Blume–Capel model on the fcc lattice, with J₁, J₂, J₃, J₄, J₅ and D

The infinite fcc lattice consists of the integer points (x, y, z) with x + y + z even, with metric R² = x² + y² + z². Each site has a spin S = 0 or ±1, and H = Σ J SᵢSⱼ + Σ D Sᵢ², counting each pair once, with couplings labelled by symmetry class.

class | R² | example | pairs per site
1 | 2 | (0,0,0) to (1,1,0) | 6
2 | 4 | (0,0,0) to (2,0,0) | 3
3 | 6 | (0,0,0) to (2,1,1) | 12
4 | 8 | (0,0,0) to (2,2,0) | 6
5 | 10 | (0,0,0) to (3,1,0) | 12

Bound the ground-state energy per site, E₀, for (J₁, J₂, J₃, J₄, J₅, D) = (4, −1, 1, 1, 1, 4), (5, −1, −3, 3, −1, 1) and (8, −4, 2, 2, −1, −8).

With spatial averages Q = ⟨S²⟩ and C = ⟨SᵢSⱼ⟩, the energy per site is E = 6J₁C₁ + 3J₂C₂ + 12J₃C₃ + 6J₄C₄ + 12J₅C₅ + DQ. An inequality that holds in every state of a small cluster can be averaged over all the cluster's symmetry images. That makes it a linear constraint on these moments in any configuration, periodic or not. Below, a, b, c, … are the values on a cluster's sites, in order, and brackets give the classes of their pairs. Each step adds a constraint that the last optimum violates, and minimizes E again. The steps were picked from a wider search, with the final certificate known.

For (4, −1, 1, 1, 1, 4), E = 4Q + 24C₁ − 3C₂ + 12C₃ + 6C₄ + 12C₅. Term by term, E ≥ −57 at the moments (Q, C₁, C₂, C₃, C₄, C₅) = (0, −1, 1, −1, −1, −1).
On the pair a (0,0,0), b (2,0,0) [in class 2], the integer N = a−b has ⟨N⟩ = 0 and ⟨N²⟩ = 2Q − 2C₂, so N(N−1) ≥ 0 gives L₁ = Q − C₂ ≥ 0. It was −1 at the last optimum; now linear programming gives E ≥ −54 at (0, −1, 0, −1, −1, −1).
On (0,0,0), (1,1,0) [in class 1], a² + b² + 2ab ≥ 0 in all 3² states, so L₂ = Q + C₁ ≥ 0. It was −1; now E ≥ −53 at (1, −1, 1, −1, −1, −1).
On the right triangle a (0,0,0), b (2,0,0), c (0,2,0) [ab, ac in class 2; bc in 4], (b+c−2a)(b+c−2a−1) ≥ 0 gives L₃ = 3Q − 4C₂ + C₄ ≥ 0. It was −2; now E ≥ −103/2 at (1, −1, 1/2, −1, −1, −1).
On the square a (0,0,0), b (2,0,0), c (0,2,0), d (2,2,0) [ab, ac, bd, cd in 2; ad, bc in 4], N = b+c−a−d has ⟨N⟩ = 0 and ⟨N²⟩ = 4Q − 8C₂ + 4C₄, so N(N−1) ≥ 0 gives L₄ = Q − 2C₂ + C₄ ≥ 0. It was −1; now E ≥ −50 at (1, −1, 0, −1, −1, −1).
On the regular tetrahedron a (0,0,0), b (1,1,0), c (1,0,1), d (0,1,1), add these lines, whose means follow the arrows:
  a² + b² + c² + d² → 4Q
  2(ab + ac + ad + bc + bd + cd) → 12C₁
Over 3⁴ states the least sum is 0, so L₅ = Q + 3C₁ ≥ 0. It was −2; now E ≥ −34 at (1, −1/3, 0, −1, −1, −1).
On the tetrahedron a (0,−1,−1), b (2,0,0), c (1,1,0), d (1,0,1), add:
  2a² + b² + c² + d² → 5Q
  2(bc + bd + cd) → 6C₁
  3(ab + ac + ad) → 9C₃
Over 3⁴ states the least sum is 0, so L₆ = 5Q + 6C₁ + 9C₃ ≥ 0. It was −6; now E ≥ −26 at (1, −1/3, 0, −1/3, −1, −1).
On a (0,0,0), b (1,1,0), c (2,2,0), d (1,0,1), e (0,1,1), add:
  ab + ad + ae + bc + bd + be + de → 7C₁
  cd + ce → 2C₃
  ac → C₄
Over 3⁵ states the least sum is −2, so L₇ = 2 + 7C₁ + 2C₃ + C₄ ≥ 0. It was −2; now E ≥ −346/17 at (1, 1/51, 0, −29/51, −1, −1).
On a (0,0,−2), b (0,−2,0), c (−2,0,0), d (1,1,0), e (1,0,1), f (0,1,1), add:
  3(de + df + ef) → 9C₁
  2(ad + be + cf) → 6C₃
  ab + ac + bc → 3C₄
  2(ae + af + bd + bf + cd + ce) → 12C₅
Over 3⁶ states the least sum is −6, so L₈ = 2 + 3C₁ + 2C₃ + C₄ + 4C₅ ≥ 0. It was −208/51; now E ≥ −9 at (1/3, −1/9, −1/3, −1/9, −1, −1/9).
The certificate is E + 9 = (3/2)L₄ + (5/6)L₅ + (1/3)L₆ + (3/2)L₇ + 3L₈, in which no term is negative. From above, a search of periodic cells suggests S = −1 where y ≡ 0 mod 2; otherwise S = +1 (2-site cell). Per cell SᵢSⱼ sums to −4 over 12, 6 over 6, −8 over 24, 12 over 12 and −8 over 24 pairs, and the moments are (1, −1/3, 1, −1/3, 1, −1/3), so E₀ = −9.
Relative to the ordering energy (a uniformly random configuration’s energy minus this one’s), 8/3 + 9 = 35/3, the gap went 411%, 386%, 377%, 364%, 351%, 214%, 146%, 97%, 0, and dropping one constraint reopens it to 8.6% (L₄), 4.9% (L₅), 26% (L₆), 26% (L₇) or 97% (L₈). The simpler choice of S = 0 everywhere has moments (0, 0, 0, 0, 0, 0), so the certificate's nonzero terms are L₇ = 2 and L₈ = 2, and it lies (3/2)·2 + 3·2 = 9 above the lower bound.

For (5, −1, −3, 3, −1, 1), E = Q + 30C₁ − 3C₂ − 36C₃ + 18C₄ − 12C₅. With L₁ to L₈, E ≥ −75 at (1, −1/3, 0, 1, −1, 1).
On (2,0,0), (1,1,0), (0,−1,1) [ab in 1; ac, bc in 3], (a+b−2c)(a+b−2c−1) ≥ 0 gives L₉ = 3Q + C₁ − 4C₃ ≥ 0. It was −4/3; now E ≥ −63 at (1, −1/3, 0, 2/3, −1, 1).
On (0,0,0), (3,1,0), (0,1,1) [ac in 1; ab, bc in 5], (a−2b+c)(a−2b+c−1) ≥ 0 gives L₁₀ = 3Q + C₁ − 4C₅ ≥ 0. It was −4/3; now E ≥ −59 at (1, −1/3, 0, 2/3, −1, 2/3).
On the sites of L₉, ab − ac − bc ≥ −1 in all 3³ states, so L₁₁ = 1 + C₁ − 2C₃ ≥ 0. It was −2/3; now E ≥ −185/4 at (1, −1/4, 0, 3/8, −1, 11/16).
On (2,0,0), (0,2,0), (0,0,2) [all pairs in class 4], ab + ac + bc ≥ −1 in all 3³ states, so L₁₂ = 1 + 3C₄ ≥ 0. It was −2; now E ≥ −36 at (1, −1/3, 1/3, 1/3, −1/3, 2/3).
On a (1,0,−1), b (0,1,−1), c (1,−1,0), d (2,0,0), e (−1,1,0), f (0,2,0), g (1,0,1), k (0,1,1) [ab, ac, ad, be, bf, cd, cg, dg, ef, ek, fk, gk in 1; ag, bk in 2; ae, af, ak, bc, bd, bg, ck, dk, eg, fg in 3; ce, df in 4; cf, de in 5], N = b+e+f+k−a−c−d−g has ⟨N⟩ = 0 and ⟨N²⟩ = 8Q + 16C₁ + 4C₂ − 20C₃ − 4C₄ − 4C₅, so N(N−1) ≥ 0 gives L₁₃ = 2Q + 4C₁ + C₂ − 5C₃ − C₄ − C₅ ≥ 0. It was −1; now E ≥ −144/5 at (1, −73/255, 1/3, 43/255, −1/3, 173/255).
On a (1,0,−1), b (0,1,−1), c (0,−2,0), d (−1,−1,0), e (−2,0,0), f (0,0,0), g (1,0,1), k (0,1,1) [ab, af, bf, cd, de, df, fg, fk, gk in 1; ag, bk, cf, ef in 2; ac, ad, ak, bd, be, bg, cg, dg, dk, ek in 3; ce in 4; ae, bc, ck, eg in 5], N = a+b−2c−2d−2e+2f+g+k has ⟨N⟩ = 0 and ⟨N²⟩ = 20Q + 28C₁ − 12C₂ − 28C₃ + 8C₄ − 16C₅, so N(N−1) ≥ 0 gives L₁₄ = 5Q + 7C₁ − 3C₂ − 7C₃ + 2C₄ − 4C₅ ≥ 0. It was −218/85; now E ≥ −618/25 at (1, 59/75, −1/15, 67/75, −1/3, 71/75).
On (0,0,0), (2,2,0), (1,1,2) [ac, bc in 3; ab in 4], ab − ac − bc ≥ −1 in all 3³ states, so L₁₅ = 1 − 2C₃ + C₄ ≥ 0. It was −28/25; now E ≥ −24 at (1, −1/3, 1/3, 1/3, −1/3, −1/3).
The certificate is E + 24 = (9/7)L₁₁ + (11/2)L₁₂ + (24/7)L₁₃ + (15/7)L₁₄ + (9/14)L₁₅ + (116/7)(1 − Q). Take S = −1 where 2x + z ≡ 0, 1 mod 4; otherwise S = +1 (4-site cell). Per cell SᵢSⱼ sums to −8 over 24, 4 over 12, 16 over 48, −8 over 24 and −16 over 48 pairs, which matches the optimum, so E₀ = −24.
Relative to the ordering energy, 2/3 + 24 = 74/3, the gap went 207%, 158%, 142%, 90%, 49%, 19%, 2.9%, 0, and dropping one constraint reopens it to 25% (L₁₂), 32% (L₁₃), 19% (L₁₄) or 2.9% (L₁₅). Dropping just L₁₁ costs nothing. As C₂ = 1/3 − (9/7)L₁₁ + (1/6)L₁₂ + (4/7)L₁₃ − (1/7)L₁₄ + (5/14)L₁₅ + (3/7)(1 − Q), any configuration within ε of E₀ has 1/3 − ε ≤ C₂ ≤ 1/3 + (5/9)ε.

For (8, −4, 2, 2, −1, −8), E = −8Q + 48C₁ − 12C₂ + 24C₃ + 12C₄ − 12C₅. With L₁ to L₁₅, E ≥ −700/17 at (1, −5/51, 1/3, −25/51, −1/3, 37/51).
On (1,2,−1), (0,0,0), (2,1,1) [all pairs in class 3], ab + ac + bc ≥ −1 in all 3³ states, so L₁₆ = 1 + 3C₃ ≥ 0. It was −8/17; now E ≥ −40 at (1, −1/3, 1, −1/3, 1, 2/3).
On (−2,0,0), (0,0,0), (1,1,0) [bc in 1; ab in 2; ac in 5], −ab − ac + bc ≥ −1 in all 3³ states, so L₁₇ = 1 + C₁ − C₂ − C₅ ≥ 0. It was −1; now E ≥ −260/7 at (1, −1/7, 1/3, −1/3, −1/3, 11/21).
On the centred hexagon a (0,1,−1), b (1,2,−1), c (0,0,0), d (1,1,0), e (2,2,0), f (1,0,1), g (2,1,1), add:
  ab + ac + ad + bd + be + cd + cf + de + df + dg + eg + fg → 12C₁
  ae + af + bc + bg + cg + ef → 6C₃
  ag + bf + ce → 3C₄
Over 3⁷ states the least sum is −3, so L₁₈ = 1 + 4C₁ + 2C₃ + C₄ ≥ 0. It was −4/7; now E ≥ −32 at (1, 0, 1/3, −1/3, −1/3, 2/3).
On a (1,0,−1), b (0,1,−1), c (1,−1,0), d (0,0,0), e (2,0,0), f (−1,1,0), g (1,1,0), k (0,2,0), l (0,−1,1), m (−1,0,1), o (1,0,1), p (0,1,1), r (0,0,2) [ab, ac, ad, ae, ag, bd, bf, bg, bk, cd, ce, cl, co, df, dg, dl, dm, do, dp, eg, eo, fk, fm, fp, gk, go, gp, kp, lm, lo, lr, mp, mr, op, or, pr in 1; ao, bp, cg, de, dk, dr, fg, lp, mo in 2; af, ak, al, ap, bc, be, bm, bo, cm, cp, cr, el, ep, fl, fo, fr, gl, gm, gr, km, ko in 3; am, bl, cf, ek, er, kr in 4; ar, br, ck, ef, em, kl in 5], N = 2e+g+2k+o+p+2r−a−b−c−3d−f−l−m has ⟨N⟩ = 0 and ⟨N²⟩ = 30Q + 24C₁ − 48C₂ − 12C₃ + 30C₄ − 24C₅, so N(N−1) ≥ 0 gives L₁₉ = 5Q + 4C₁ − 8C₂ − 2C₃ + 5C₄ − 4C₅ ≥ 0. It was −4/3; now E ≥ −724/23 at (1, −1/23, 5/23, −1/3, −11/69, 17/23).
On a (1,0,−1), b (0,0,0), c (2,0,0), d (1,1,0), e (1,3,0), f (1,0,1), add:
  2e² → 2Q
  ab + ac + ad + bd + bf + cd + cf + df → 8C₁
  af + bc − 2de → 0, in class 2
  −2(ae + be + ce + ef) → −8C₅
Over 3⁶ states the least sum is −2, so L₂₀ = 1 + Q + 4C₁ − 4C₅ ≥ 0. It was −26/23; now E ≥ −154/5 at (1, −1/10, 1/2, −1/3, 1/15, 2/5).
The certificate is E + 154/5 = (12/5)L₁₆ + (36/5)L₁₇ + 9L₁₈ + (3/5)L₁₉ + (3/5)L₂₀ + (58/5)(1 − Q). Take S = −1 where 8x + z ≡ 0, 1, 3, 4, 6, 9, 11, 14 mod 16; otherwise S = +1 (16-site cell). Per cell SᵢSⱼ sums to −16 over 96, 32 over 48, −64 over 192, 32 over 96 and 32 over 192 pairs, and the moments are (1, −1/6, 2/3, −1/3, 1/3, 1/6), so −154/5 ≤ E₀ ≤ −30. The gap, (3/5)·(2/3) + (3/5)·(2/3) = 4/5, comes from L₁₉ = 2/3 and L₂₀ = 2/3. The search did not close it.
Relative to the ordering energy, −16/3 + 30 = 74/3, the gap went 45%, 41%, 29%, 8.1%, 6.0%, 3.2%, and dropping one constraint widens it to 10% (L₁₆), 16% (L₁₇), 18% (L₁₈), 4.1% (L₁₉) or 6.0% (L₂₀). The simpler choice of S = −1 where 3x + z ≡ 0, 1, 4 mod 6; otherwise S = +1 (6-site cell) has moments (1, −1/9, 5/9, −1/3, 1/9, 2/9), so the certificate's nonzero terms are L₁₇ = 1/9, L₁₉ = 4/9 and L₂₀ = 2/3, and it lies (36/5)·(1/9) + (3/5)·(4/9) + (3/5)·(2/3) = 22/15 above the lower bound.

The searches whose results were kept took 1 s.